Two-electron density-matrix bounds for 3-aminocyclopropene (C₃H₅N), (6e, 6o)

The model geometry is C1, with these bond lengths in Å: C1–C2 1.30; C1–C3 1.51; C2–C3 1.49; C3–N 1.44; C1–H1 1.06; C2–H2 1.06; C3–H3 1.09; N–H4 1.02; N–H5 1.01. Angles: N–C3–C1 123°, H3–C3–C1 120°, H1–C1–C3 147°, H2–C2–C3 145°, H4–N–C3 111°, H5–N–C3 111°. Dihedrals: N–C3–C1–C2 −105°, C2–C3–C1–H1 178°, H3–C3–C1–C2 107°, H2–C2–C3–C1 −178°, H4–N–C3–C1 −86°, H5–N–C3–C1 34°. H is the Coulomb Hamiltonian of 6 electrons in the 6 natural orbitals of a singlet CASSCF/def2-SVP solution, with 12 inner orbitals kept full. This finite model is defined by its integrals in double precision, and its lower bounds say nothing about the continuum.

Orbitals (main atomic weights):
1: σ(C2–H2); H2 1s 43%, C2 2p 35%
2: σ(N–H4); N 2p 52%, H4 1s 38%
3: mixed; C2 2p 49%, C1 2p 48%
4: mixed; C1 2p 50%, C2 2p 50%
5: σ*(N–H4); H4 1s 57%, N 2p 28%
6: σ*(C2–H2); H2 1s 54%, C2 2s 21%

The determinant Φ with occupations |222000⟩ lies at −170.7260 hartree. E is H's lowest singlet eigenvalue, in millihartree (mEh) from there, and −E will be called the correlation energy. How closely does each positivity condition bound E, and what does it forbid?

Energy bounds are rounded outwards (lower ones down, upper ones up). The gaps and percentages that follow come from the printed numbers, and are rounded down where marked ≥.

⟨H⟩ is linear in the one- and two-electron density matrices (the moments), so its minimum under conditions that every state obeys is a lower bound, here certified in interval arithmetic. The minimizing moments are called the optimum. With annihilators a, occupations n = a†a and their total N, ⟨B†B⟩ ≥ 0 for any linear combination B of monomials aa (D), a†a† (Q) or a†a (G). For aaa (T1) or a†aa (T2), the three-electron terms cancel in ⟨B†B + BB†⟩ ≥ 0. The moments are spin-invariant, and obey the sum rules ⟨X(N − 6)⟩ = ⟨XS_z⟩ = 0 for X = 1 or a†a. So the 6 electrons form 6 singlet and 9 triplet pairs, as do the 6 holes. The 372 distinct moments fill blocks of these sizes.
operators | size
D, Q, spin 0 | 21
D, Q, spin 1 | 15
G, spin 0 | 36
G, spin 1 | 36
T1, spin 1/2 | 70
T1, spin 3/2 | 20
T2, spin 1/2 | 216
T2, spin 3/2 | 90

H couples Φ by V = 137 mEh to a function with occupations |220200⟩ that lies Δ = 654 above it, so those two alone reach about Δ/2 − √(V² + Δ²/4) = −28. Full CI (175 singlet functions) gives a state Ψ with the leading weights |222000⟩ 0.944, |220200⟩ 0.037, |202020⟩ 0.0089, |022002⟩ 0.0067, |121101⟩ 0.0021, |200220⟩ 0.00035 and occupations 1.983, 1.981, 1.922, 0.078, 0.019, 0.016. Ψ proves E ≤ −62.9662 and is numerically exact, so a lower bound's gap to that is its own slack. Among cheaper upper bounds, CISD (55 functions) gives −60.9, CISDT (120 functions) gives −60.97 and CISDTQ (165 functions) gives −62.9526.

In the ladder, Pauli caps each spin orbital at one electron. An eigenvalue is the least value of a condition's mean square over B with coefficients of norm 1, and the last column has those below −10⁻⁵ of the next two conditions, at each optimum.
conditions | E ≥ | gap | gap over −E | seconds | eigenvalues
D | −3094 | 3031.0338 | 4814% | 0.1 | Q −2.0, G −6.0
D+Pauli | −1663 | 1600.0338 | 2541% | 0.1 | Q −1.0, G −3.5
DQ | −99.8 | 36.8338 | 58% | 0.2 | G −0.18, T1 −0.063
DG | −66.18 | 3.2138 | 5.1% | 0.3 | Q −0.021, T1 −0.020
DQG | −64.965 | 1.9988 | 3.2% | 0.3 | T1 −0.0030, T2 −0.0091
DQG+T1 | −63.0427 | 0.0765 | 0.12% | 0.5 | T2 −0.0023
DQG+T2 | −62.9714 | 0.0052 | 0.0083% | 2.3 | –
DQG+T1+T2 | −62.9712 | 0.0050 | 0.0079% | 2.9 | –

D alone lets orbital 2 [σ(N–H4)] hold 2.99 electrons, and Pauli closes 47% of the D gap.

The D+Pauli optimum violates Q, for example on orbital 2 [σ(N–H4)]. For B = a†₂↑a†₂↓, B†B = (1−n₂↑)(1−n₂↓) = 1 − n₂↑ − n₂↓ + n₂↑n₂↓ has the mean 0.009 in Ψ, but −0.994 in that optimum. In all, Q closes 98% of the D+Pauli gap. Imposing this inequality alone gives E ≥ −934, or 47% of the gain from Q.

The DQ optimum violates G, for example on orbital 4 [mixed]. For B = a†₄↑a₄↓, B†B = (1−n₄↑)n₄↓ = n₄↓ − n₄↑n₄↓ has the mean 0.001 in Ψ, but −0.010 in that optimum. In all, G closes 95% of the DQ gap. Imposing this inequality alone gives E ≥ −98.0, or 5.2% of the gain from G.

The DG optimum violates Q, for example on orbitals 1 [σ(C2–H2)] and 3, 4 [mixed]. Take B₁ = a†₄↑a†₄↓, B₂ = a†₃↑a†₃↓ and B₃ = a†₁↑a†₁↓.
rounded mean of | Ψ | DG
B₁†B₁ = (1−n₄↑)(1−n₄↓) = 1 − n₄↑ − n₄↓ + n₄↑n₄↓ | 0.960 | 0.958
B₂†B₂ = (1−n₃↑)(1−n₃↓) = 1 − n₃↑ − n₃↓ + n₃↑n₃↓ | 0.038 | 0.040
B₃†B₃ = (1−n₁↑)(1−n₁↓) = 1 − n₁↑ − n₁↓ + n₁↑n₁↓ | 0.007 | 0.009
B₁†B₂ = a₄↓a₄↑a†₃↑a†₃↓ = a†₃↑a†₃↓a₄↓a₄↑ | −0.191 | −0.195
B₁†B₃ = a₄↓a₄↑a†₁↑a†₁↓ = a†₁↑a†₁↓a₄↓a₄↑ | −0.016 | −0.041
B₂†B₃ = a₃↓a₃↑a†₁↑a†₁↓ = a†₁↑a†₁↓a₃↓a₃↑ | 0.004 | −0.005
For B = B₁ + 4B₂ + 3B₃, the last column gives ⟨B†B⟩ = 0.958 + 16×0.040 + 9×0.009 − 8×0.195 − 6×0.041 − 24×0.005 = −0.247, against 0.103 in Ψ. In all, Q closes 38% of the DG gap. Imposing this 3×3 block alone gives E ≥ −65.52, or 54% of the gain from Q. All of Q on these 3 orbitals gives E ≥ −65.35, or 68% of that gain.

The DQG optimum violates T1, for example on orbitals 3, 4 [mixed] and 5 [σ*(N–H4)]. Take B₁ = a₅↑a₄↓a₄↑ and B₂ = a₅↑a₃↓a₃↑ (braces are anticommutators).
rounded mean of | Ψ | DQG
{B₁†, B₁} = n₄↑n₄↓n₅↑ + (1−n₄↑)(1−n₄↓)(1−n₅↑) = 1 − n₄↑ − n₄↓ − n₅↑ + n₄↑n₄↓ + n₄↑n₅↑ + n₄↓n₅↑ | 0.9510 | 0.9626
{B₂†, B₂} = n₃↑n₃↓n₅↑ + (1−n₃↑)(1−n₃↓)(1−n₅↑) | 0.0465 | 0.0371
{B₁†, B₂} = [n₅↑ + (1−n₅↑)]a†₄↑a†₄↓a₃↓a₃↑ = a†₄↑a†₄↓a₃↓a₃↑ | −0.1907 | −0.1943
In the last column the cross term's size exceeds the Cauchy–Schwarz limit √(0.9626×0.0371) = 0.1890. For B = B₁ + 5B₂, ⟨B†B + BB†⟩ = 0.9626 + 25×0.0371 − 10×0.1943 = −0.0529, against 0.2065 in Ψ. In all, T1 closes 96% of the DQG gap. Imposing this 2×2 block alone gains next to nothing. All of T1 on these 3 orbitals gives E ≥ −64.961, or 0.2% of the gain from T1.

The DQG optimum violates T2, for example on orbitals 3, 4 [mixed] and 5 [σ*(N–H4)]. Take B₁ = a†₅↓a₃↓a₃↑ and B₂ = a†₅↓a₄↓a₄↑.
rounded mean of | Ψ | DQG
{B₁†, B₁} = n₃↑n₃↓(1−n₅↓) + (1−n₃↑)(1−n₃↓)n₅↓ = n₅↓ + n₃↑n₃↓ − n₃↑n₅↓ − n₃↓n₅↓ | 0.9513 | 0.9623
{B₂†, B₂} = n₄↑n₄↓(1−n₅↓) + (1−n₄↑)(1−n₄↓)n₅↓ | 0.0468 | 0.0369
{B₁†, B₂} = [(1−n₅↓) + n₅↓]a†₃↑a†₃↓a₄↓a₄↑ = a†₃↑a†₃↓a₄↓a₄↑ | −0.1907 | −0.1943
In the last column the cross term's size exceeds the Cauchy–Schwarz limit √(0.9623×0.0369) = 0.1884. For B = B₁ + 5B₂, ⟨B†B + BB†⟩ = 0.9623 + 25×0.0369 − 10×0.1943 = −0.0582, against 0.2143 in Ψ. In all, T2 closes 99.7% of the DQG gap. Imposing this 2×2 block alone gains next to nothing. All of T2 on these 3 orbitals gives E ≥ −64.959, or 0.3% of the gain from T2.

The DQG+T1 optimum violates T2, for example on orbitals 1 [σ(C2–H2)], 2 [σ(N–H4)] and 5 [σ*(N–H4)]. Take B₁ = a†₂↓a₅↓a₅↑, B₂ = n₁↑a₂↑, B₃ = n₂↓a₂↑ and B₄ = n₅↑a₂↑, with {B₁†, B₂} = 0.
rounded mean of | Ψ | DQG+T1
{B₁†, B₁} = (1−n₂↓)n₅↑n₅↓ + n₂↓(1−n₅↑)(1−n₅↓) = n₂↓ − n₂↓n₅↑ − n₂↓n₅↓ + n₅↑n₅↓ | 0.99989 | 0.99989
{B₂†, B₂} = n₁↑n₂↑ + n₁↑(1−n₂↑) | 0.99156 | 0.99152
{B₃†, B₃} = n₂↑n₂↓ + (1−n₂↑)n₂↓ | 0.99061 | 0.99060
{B₄†, B₄} = n₂↑n₅↑ + (1−n₂↑)n₅↑ | 0.00940 | 0.00942
{B₁†, B₃} = a†₅↑a†₅↓a₂↓a†₂↓a₂↓a₂↑ = a†₅↑a†₅↓a₂↓a₂↑ | −0.09612 | −0.09614
{B₁†, B₄} = a†₅↑a₅↑a₂↑a†₅↑a†₅↓a₂↓ = −a†₅↑a†₅↓a₂↓a₂↑ | 0.09612 | 0.09614
{B₂†, B₃} = n₁↑n₂↑n₂↓ + n₁↑(1−n₂↑)n₂↓ = n₁↑n₂↓ | 0.98226 | 0.98427
{B₂†, B₄} = n₁↑n₂↑n₅↑ + n₁↑(1−n₂↑)n₅↑ = n₁↑n₅↑ | 0.00930 | 0.00724
{B₃†, B₄} = n₂↑n₂↓n₅↑ + (1−n₂↑)n₂↓n₅↑ = n₂↓n₅↑ | 0.00004 | 0.00005
For B = B₁ − 3B₂ + 3B₃ − 7B₄, the last column gives ⟨B†B + BB†⟩ = 0.99989 + 9×0.99152 + 9×0.99060 + 49×0.00942 − 6×0.09614 − 14×0.09614 − 18×0.98427 + 42×0.00724 − 42×0.00005 = −0.03713, against 0.08586 in Ψ. In all, T2 closes 93% of the DQG+T1 gap. Imposing this 4×4 block alone gives E ≥ −63.0418, or 1.3% of the gain from T2. All of T2 on these 3 orbitals gives E ≥ −63.0413, or 2.0% of that gain.

The optima's moments, here and above, are uncertified. In this selection, n with no arrow counts both spins.
rounded mean of | Ψ | DQG+T1+T2 | DQG+T1 | DQG | DQ
n₁ | 1.983 | 1.983 | 1.983 | 1.982 | 1.954
n₂ | 1.981 | 1.981 | 1.981 | 1.981 | 1.976
n₃ | 1.922 | 1.922 | 1.922 | 1.920 | 1.936
n₄ | 0.078 | 0.078 | 0.079 | 0.081 | 0.064
n₅ | 0.019 | 0.019 | 0.019 | 0.019 | 0.024
n₆ | 0.016 | 0.016 | 0.016 | 0.018 | 0.046
a†₄↑a†₄↓a₃↓a₃↑ | −0.191 | −0.191 | −0.191 | −0.194 | −0.200
a†₅↑a†₅↓a₂↓a₂↑ | −0.096 | −0.096 | −0.096 | −0.096 | −0.136
a†₆↑a†₆↓a₁↓a₁↑ | −0.084 | −0.084 | −0.084 | −0.090 | −0.165

So −62.9712 ≤ E ≤ −62.9662. CISD provably holds at least 60.9/64.965 ≥ 93.7% of the correlation energy by DQG, and 60.9/62.9712 ≥ 96.7% by DQG+T1+T2.